Ising model on the compressed body-centred tetragonal lattice, with J₁, J₂, J₃, J₄ and J₆′

The infinite compressed body-centred tetragonal lattice consists of the integer points (x, y, z) with all three coordinates even or all odd, with metric R² = 2x² + 2y² + z². Each site has a spin σ = ±1, and H = Σ J σᵢσⱼ, counting each pair once, with couplings labelled by symmetry class.

class | R² | example | pairs per site
1 | 4 | (0,0,0) to (0,0,2) | 1
2 | 5 | (0,0,0) to (1,1,1) | 4
3 | 8 | (0,0,0) to (2,0,0) | 2
4 | 12 | (0,0,0) to (2,0,2) | 4
6′ | 16 | (0,0,0) to (0,0,4), Δz = ±4 | 1

Bound the ground-state energy per site, E₀, for (J₁, J₂, J₃, J₄, J₆′) = (20, 14, −3, 3, 4), (−10, −11, 1, 5, 6), (4, 2, 2, 1, 1), (10, 8, 1, 2, 5) and (10, −7, −5, 1, 4).

With spatial averages C = ⟨σᵢσⱼ⟩, the energy per site is E = J₁C₁ + 4J₂C₂ + 2J₃C₃ + 4J₄C₄ + J₆′C₆′. An inequality that holds in every state of a small cluster can be averaged over all the cluster's symmetry images. That makes it a linear constraint on these moments in any configuration, periodic or not. Below, a, b, c, … are the values on a cluster's sites, in order, and brackets give the classes of their pairs. Each step adds a constraint that the last optimum violates, and minimizes E again. The steps were picked from a wider search, with the final certificate known.

For (20, 14, −3, 3, 4), E = 20C₁ + 56C₂ − 6C₃ + 12C₄ + 4C₆′. Term by term, E ≥ −98 at the moments (C₁, C₂, C₃, C₄, C₆′) = (−1, −1, 1, −1, −1).
On the triangle a (0,0,0), b (1,1,1), c (0,0,2) [ac in class 1; ab, bc in 2], ⟨(a+b+c)²⟩ = 3 + 2C₁ + 4C₂ ≥ 1, as the sum is odd, so L₁ = 1 + C₁ + 2C₂ ≥ 0. It was −2 at the last optimum; now linear programming gives E ≥ −58 at (1, −1, 1, −1, −1).
On the right triangle a (0,0,0), b (2,0,0), c (0,0,2) [ac in 1; ab in 3; bc in 4], (b+c−a)² ≥ 1 gives L₂ = 1 − C₁ − C₃ + C₄ ≥ 0. It was −2; now E ≥ −46 at (1, −1, −1, −1, −1).
On (0,0,−2), (2,0,0), (0,0,2) [ab, bc in 4; ac in 6′], (a+b+c)² ≥ 1 gives L₃ = 1 + 2C₄ + C₆′ ≥ 0. It was −2; now E ≥ −40 at (1, −1, 0, 0, −1).
On (0,0,−2), (0,0,0), (0,0,2) [ab, bc in 1; ac in 6′], (a−b+c)² ≥ 1 gives L₄ = 1 − 2C₁ + C₆′ ≥ 0. It was −2; now E ≥ −38 at (0, −1/2, 1, 0, −1).
The certificate is E + 38 = 28L₁ + 6L₂ + 3L₃ + L₄, in which no term is negative. From above, a search of periodic cells suggests σ = −1 only where z ≡ 0, 1, 3, 6 mod 8 (8-site cell). Per cell 4 of 8, 24 of 32, 0 of 16, 16 of 32 and 8 of 8 pairs are antiparallel, which matches the optimum, so E₀ = −38.
Relative to the ordering energy (a uniformly random configuration’s energy minus this one’s), 38, the gap went 158%, 53%, 21%, 5.3%, 0, and dropping one constraint reopens it to 137% (L₁), 32% (L₂), 16% (L₃) or 5.3% (L₄). For general couplings the multipliers are 2J₂ on L₁, −2J₃ on L₂, J₃ + 2J₄ on L₃, (2J₂ + 2J₃ − J₁)/2 on L₄ and (J₁ − 2J₂ − 4J₃ − 4J₄ + 2J₆′)/2 on (1 + C₆′). Varying J₂ alone, the proof holds for 13 ≤ J₂ ≤ 14.

For (−10, −11, 1, 5, 6), E = −10C₁ − 44C₂ + 2C₃ + 20C₄ + 6C₆′. With L₁ to L₄, E ≥ −70 at (1, 1, −1, −1, 1).
On (0,0,0), (1,1,1), (2,0,2) [ab, bc in 2; ac in 4], (a−b+c)² ≥ 1 gives L₅ = 1 − 2C₂ + C₄ ≥ 0. It was −2; now E ≥ −32 at (0, 1, −1, 1, −1).
On (0,0,0), (2,0,0), (1,1,1) [ac, bc in 2; ab in 3], (a+b−c)² ≥ 1 gives L₆ = 1 − 2C₂ + C₃ ≥ 0. It was −2; now E ≥ −28 at (0, 1, 1, 1, −1).
On a (0,0,0), b (2,0,0), c (1,−1,1), d (1,1,1), e (0,0,2) [ae in 1; ac, ad, bc, bd, ce, de in 2; ab, cd in 3; be in 4], ⟨(a+b−c−d+e)²⟩ = 5 + 2C₁ − 12C₂ + 4C₃ + 2C₄ ≥ 1, so L₇ = 2 + C₁ − 6C₂ + 2C₃ + C₄ ≥ 0. It was −1; now E ≥ −27 at (0, 3/4, 1, 1/2, −1).
The certificate is E + 27 = (11/2)L₄ + 19L₅ + L₇ + (1/2)(1 + C₆′). Take σ = −1 only where x − z ≡ 0, 2 mod 8 (4-site cell). Per cell 2 of 4, 4 of 16, 2 of 8, 8 of 16 and 4 of 4 pairs are antiparallel, and the moments are (0, 1/2, 1/2, 0, −1), so E₀ = −27.
Relative to the ordering energy, 27, the gap went 159%, 19%, 3.7%, 0, and dropping one constraint reopens it to 41% (L₄), 23% (L₅) or 3.7% (L₇). The simpler choice of σ = −1 only where x − y ≡ 0 mod 4 (2-site cell) has moments (1, 0, −1, −1, 1), so the certificate's nonzero term is 1 + C₆′ = 2, and it lies (1/2)·2 = 1 above the lower bound.

For (4, 2, 2, 1, 1), E = 4C₁ + 8C₂ + 4C₃ + 4C₄ + C₆′. With L₁ to L₇, E ≥ −11 at (−1/2, −1/4, −1, −1, 1).
On the sites of L₅, (a+b+c)² ≥ 1 gives L₈ = 1 + 2C₂ + C₄ ≥ 0. It was −1/2; now E ≥ −51/5 at (−3/5, −1/5, −1, −3/5, 1/5).
On the sites of L₆, (a+b+c)² ≥ 1 gives L₉ = 1 + 2C₂ + C₃ ≥ 0. It was −2/5; now E ≥ −65/7 at (−5/7, −1/7, −5/7, −5/7, 3/7).
On the sites of L₂, (a+b+c)² ≥ 1 gives L₁₀ = 1 + C₁ + C₃ + C₄ ≥ 0. It was −8/7; now E ≥ −7 at (−1/2, −1/4, −1/2, 0, −1).
On the sites of L₄, (a+b+c)² ≥ 1 gives L₁₁ = 1 + 2C₁ + C₆′ ≥ 0. It was −1, but (−1/3, −1/3, −1/3, −1/3, −1/3) still reaches −7.
On a (0,0,0), b (2,0,0), c (1,1,1), d (0,0,2), e (2,0,2) [ad, be in 1; ac, bc, cd, ce in 2; ab, de in 3; ae, bd in 4], ⟨(a+b+c+d+e)²⟩ = 5 + 4C₁ + 8C₂ + 4C₃ + 4C₄ ≥ 1, so L₁₂ = 1 + C₁ + 2C₂ + C₃ + C₄ ≥ 0. It was −2/3; now E ≥ −5 at (0, −1/2, 0, 0, −1).
The certificate is E + 5 = 4L₁₂ + (1 + C₆′). Take σ = −1 only where 2x + 2y + z ≡ 0, 1, 2, 3 mod 8 (8-site cell). Per cell 4 of 8, 16 of 32, 16 of 16, 16 of 32 and 8 of 8 pairs are antiparallel, and the moments are (0, 0, −1, 0, −1), so E₀ = −5.
Relative to the ordering energy, 5, the gap went 120%, 104%, 86%, 40%, 40%, 0, and dropping one constraint reopens it to 40% (L₁₂). The simpler choice of σ = −1 only where 3x + 3y + 2z ≡ 0, 2, 6 mod 12 (6-site cell) has moments (−1/3, −1/3, 1/3, −1/3, −1/3), so the certificate's nonzero term is 1 + C₆′ = 2/3, and it lies 2/3 above the lower bound.

For (10, 8, 1, 2, 5), E = 10C₁ + 32C₂ + 2C₃ + 8C₄ + 5C₆′. With L₁ to L₁₂, E ≥ −21 at (0, −1/2, 0, 0, −1).
On the sites of L₇, ⟨(a+b+c+d+e)²⟩ = 5 + 2C₁ + 12C₂ + 4C₃ + 2C₄ ≥ 1, so L₁₃ = 2 + C₁ + 6C₂ + 2C₃ + C₄ ≥ 0. It was −1; now E ≥ −20 at (0, −1/2, 1/2, 0, −1).
The certificate is E + 20 = (25/2)L₁ + (13/4)L₃ + (7/4)L₄ + (1/2)L₈ + L₁₃. Take σ = −1 only where 3x − z ≡ 0, 2 mod 8 (4-site cell). Per cell 2 of 4, 12 of 16, 2 of 8, 8 of 16 and 4 of 4 pairs are antiparallel, which matches the optimum, so E₀ = −20.
Relative to the ordering energy, 20, the gap went 5.0%, 0, and dropping one constraint reopens it to 15% (L₁), 0.71% (L₈) or 5.0% (L₁₃). Dropping just L₃ or L₄ costs nothing. For general couplings the multipliers are (J₁ + 2J₂ − 3J₃ − 4J₄ + 2J₆′)/2 on L₁, (J₁ − 2J₂ + J₃ + 4J₄ + 2J₆′)/4 on L₃, (2J₂ + 2J₆′ − J₁ − J₃ − 4J₄)/4 on L₄, (2J₂ + 4J₄ − J₁ − 3J₃ − 2J₆′)/2 on L₈ and J₃ on L₁₃. Varying J₄ alone, the proof holds for 7/4 ≤ J₄ ≤ 15/4. Above 15/4 the structure is beaten by σ = −1 only where 3x + 3y + 2z ≡ 0, 2, 6 mod 12 (6-site cell), with moments (−1/3, −1/3, 1/3, −1/3, −1/3).

For (10, −7, −5, 1, 4), E = 10C₁ − 28C₂ − 10C₃ + 4C₄ + 4C₆′. With L₁ to L₁₃, E ≥ −100/3 at (0, 5/6, 1, 1, −1).
On the sites of L₁, (a−b+c)² ≥ 1 gives L₁₄ = 1 + C₁ − 2C₂ ≥ 0. It was −2/3; now E ≥ −28 at (0, 1/2, 1, 0, −1).
The certificate is E + 28 = 4L₅ + 10L₁₄ + 10(1 − C₃) + 4(1 + C₆′). Take σ = −1 only where z ≡ 0, 1, 2, 3 mod 8 (8-site cell). Per cell 4 of 8, 8 of 32, 0 of 16, 16 of 32 and 8 of 8 pairs are antiparallel, which matches the optimum, so E₀ = −28.
Relative to the ordering energy, 28, the gap went 19%, 0, and dropping one constraint reopens it to 19% (L₁₄). Dropping just L₅ costs nothing. For general couplings the multipliers are 4J₄ on L₅, (J₁ + 2J₂ + 4J₄)/2 on L₁₁, −2J₂ − 4J₄ on L₁₄, −2J₃ on (1 − C₃) and (2J₆′ − J₁ − 2J₂ − 4J₄)/2 on (1 + C₆′). Varying J₄ alone, the proof holds for 1 ≤ J₄ ≤ 3. Above 3 the structure is beaten by σ = −1 only where z ≡ 0, 1 mod 4 (4-site cell), with moments (−1, 0, 1, −1, 1).

The searches whose results were kept took 1 s.